16 spin-½ electrons on Haldane's sphere at 2l = 11 with gate-screened repulsion in the n = 1 level, total spin 1

N = 16 spin-½ electrons share the 12 orbitals of one Landau level on a sphere, a finite shell with l = 11/2. That is the value 2l = (3/4) N − 1 of the singlet ν = 4/3 state. With n_m the number of pairs of angular momentum 2l − m (spin triplets for odd m, singlets otherwise), and Haldane's pseudopotentials V_m as coefficients,
H = 0.5322 n₀ + 0.3153 n₁ + 0.4006 n₂ + 0.2293 n₃ + 0.1718 n₄ + 0.1405 n₅ + 0.1208 n₆ + 0.1077 n₇ + 0.0989 n₈ + 0.093 n₉ + 0.0894 n₁₀ + 0.0877 n₁₁.
These are the rounded values for 1/r − 1/√(r² + 16) (in units of e²/εℓ) in the n = 1 Landau level, with r the chord in magnetic lengths ℓ and radius √(9/2). There is no neutralizing background. Bound the lowest energy E with total spin S = 1.

Bounds are rounded outwards (lower ones down, upper ones up), and the certificate's constant down. Gaps come from the printed numbers.

The 12 numbers n_m ≥ 0 sum to 120, of which S(S + 1)/2 + 3N(N − 2)/8 = 85 are triplets. Spread evenly over the pair states they give 28.952, the mean energy of all 113,256 states with S = S_z = 1. The best S = 1 vector in 8,284 occupation states (3 s) gives E ≤ 27.845. Gaps to the upper bound are given as shares of the 1.107 gained below that mean.

Minimizing ⟨H⟩ over mean n_m, under conditions that every state obeys, bounds E from below. The rank-k density multipole has the square G_k = 16 + 2 Σ R_k(m) n_m ≥ 0, where the 6j symbol in R_k(m) = 12(−1)^m{11/2 11/2 11−m; 11/2 11/2 k} makes it a polynomial in x = (11 − m)(12 − m)/71.5 − 1: R₁ = x, R₂ = (429 x² + 6 x − 143)/280. The spin density gives G′_k = 48 + 2 (Σ_triplet − 3 Σ_singlet) R_k n_m ≥ 0. The eight holes form h_m = n_m − (1/3) w_m ≥ 0 pairs in a channel of w_m states, so n₀ ≥ 23/3, n₁ ≥ 21, n₂ ≥ 19/3 and so on.
With G₁ alone, the minimum 24.325 has n₁ ≈ 36.44, n₄ = 35 and n₅ ≈ 48.56, where R₁ ≈ 0.538, −0.217, −0.413 and G₁ = 0.
With G₁ and G₂ alone, the minimum 25.042 has n₁ ≈ 51.65, n₅ ≈ 30.41, n₆ = 35 and n₁₁ = 292/99, where R₂ ≈ −0.055, −0.259, −0.007, 1.000 and G₁ = G₂ = 0.
With G₁, …, G₄ alone, the minimum 25.333 has n₀ ≈ 1.34, n₁ ≈ 45.65, n₄ ≈ 21.99, n₅ ≈ 37.01, n₁₀ ≈ 11.67 and n₁₁ ≈ 2.34, where R₄ ≈ 0.181, −0.478, 0.276, −0.087, 0.720, 1.000 and G₁ = G₂ = G₃ = G₄ = 0.
With G₁, …, G₅ alone, the minimum 26.265 has n₀ ≈ 4.46, n₁ ≈ 36.06, n₃ ≈ 18.62, n₄ ≈ 28.83, n₇ ≈ 21.04, n₈ ≈ 1.71 and n₉ ≈ 9.28, where R₅ ≈ 0.075, −0.333, 0.168, −0.293, 0.390, 0.408, 0.007 and G₁ = G₂ = G₃ = G₄ = G₅ = 0.
Each row gives the bound, and the multipole that its minimum violates most (relative to its constant term), both from unrounded n_m.
conditions | E ≥ | gap | worst multipole | time
G_k, k ≤ 1 | 24.325 | 318% | G₅ = −62 | 1 ms
G_k, k ≤ 2 | 25.042 | 253% | G₄ = −60 | 2 ms
G_k, k ≤ 3 | 25.042 | 253% | G₄ = −60 | 2 ms
G_k, k ≤ 4 | 25.333 | 227% | G₅ = −70 | 2 ms
G_k, k ≤ 5 | 26.265 | 143% | G₆ = −30 | 2 ms
G_k, k ≤ 6 | 26.515 | 120% | G₇ = −33 | 3 ms
G_k, k ≤ 8 | 27.039 | 73% | G₉ = −17 | 4 ms
G_k, k ≤ 10 | 27.069 | 70% | G′₂ = −42 | 5 ms
all G_k, G′_k | 27.083 | 69% | all ≥ 0 | 10 ms
+ holes | 27.559 | 26% | all ≥ 0 | 20 ms
Onsager's choice, subtracting the potential's own multipole expansion, gives 27.060 (gap 71%).

A rounded certificate for the full linear program subtracts
0.09232 G₁ + 0.01472 G₂ + 0.00723 G₄ + 0.01001 G₅ + 0.00167 G′₄ + 0.12635 h₀ + 0.12721 h₂ + 0.00234 h₉ + 0.0208 h₁₀ + 0.01247 h₁₁ + 0.00315 (triplets − 85)
from H, leaving the constant 0.018426 and pair energies ≥ 0.229486. So E ≥ 120·0.229486 + 0.018426 ≥ 27.556. The best trial state's excess of 0.289 over that sits, by unrounded values, in h₂ (37%), G₂ (18%), G′₄ (12%), G₅ (11%), G₄ (8%) and h₀ (5%), with the other 9% in smaller terms. The unrounded certificate, which isn't printed, proves the stronger 27.559.

For cubic O, O†O + OO† has no three-body part, so it constrains the n_m too. Its positivity for O = a†a†a† (T1: 28 blocks up to 4×4, 70 ms) leaves the bound as it is. Adding O = a†a†a (T2: 33 blocks up to 12×12, 0.2 s) gives 27.661 (gap 17%). In all, 27.661 ≤ E ≤ 27.845, with the lower bound from the run with T2, whose own certificate isn't printed.

The mean n_m for m ≤ 9 at each optimum, and the structure factor from all the unrounded n_m (uncertified):
m | x | spread evenly | linear program | + T1, T2 | best trial
0 | 0.85 | 10.32 | 7.67 | 7.67 | 7.79
1 | 0.54 | 27.05 | 28.85 | 28.38 | 28.48
2 | 0.26 | 8.53 | 6.33 | 6.33 | 7.17
3 | 0.01 | 21.89 | 18.15 | 22.01 | 21.91
4 | −0.22 | 6.73 | 13.05 | 8.94 | 7.51
5 | −0.41 | 16.74 | 17.69 | 17.47 | 16.92
6 | −0.58 | 4.94 | 3.92 | 5.98 | 6.40
7 | −0.72 | 11.59 | 14.31 | 11.01 | 10.57
8 | −0.83 | 3.14 | 3.04 | 4.41 | 4.44
9 | −0.92 | 6.44 | 5.00 | 5.12 | 5.92
G_k/16 for k = 1, …, 11, linear program: 0, 0, 0.74, 0, 0, 0.11, 0.60, 0.95, 0.42, 0.19, 0.41.
+ T1, T2: 0.003, 0.06, 0.51, 0.19, 0.13, 0.18, 0.36, 0.43, 0.36, 0.47, 0.62.
Best trial: 0.003, 0.22, 0.32, 0.20, 0.19, 0.27, 0.35, 0.33, 0.39, 0.53, 0.55.

The same conditions, spin by spin:
S | E ≥ | E ≤
0 | 27.673 | 27.854
1 | 27.661 | 27.845
2 | 27.657 | 27.819
3 | 27.657 | 27.790
4 | 27.678 | 27.723
No spin is excluded for the ground state. A Zeeman term −B S_z forces S = 4 when B > 0.066.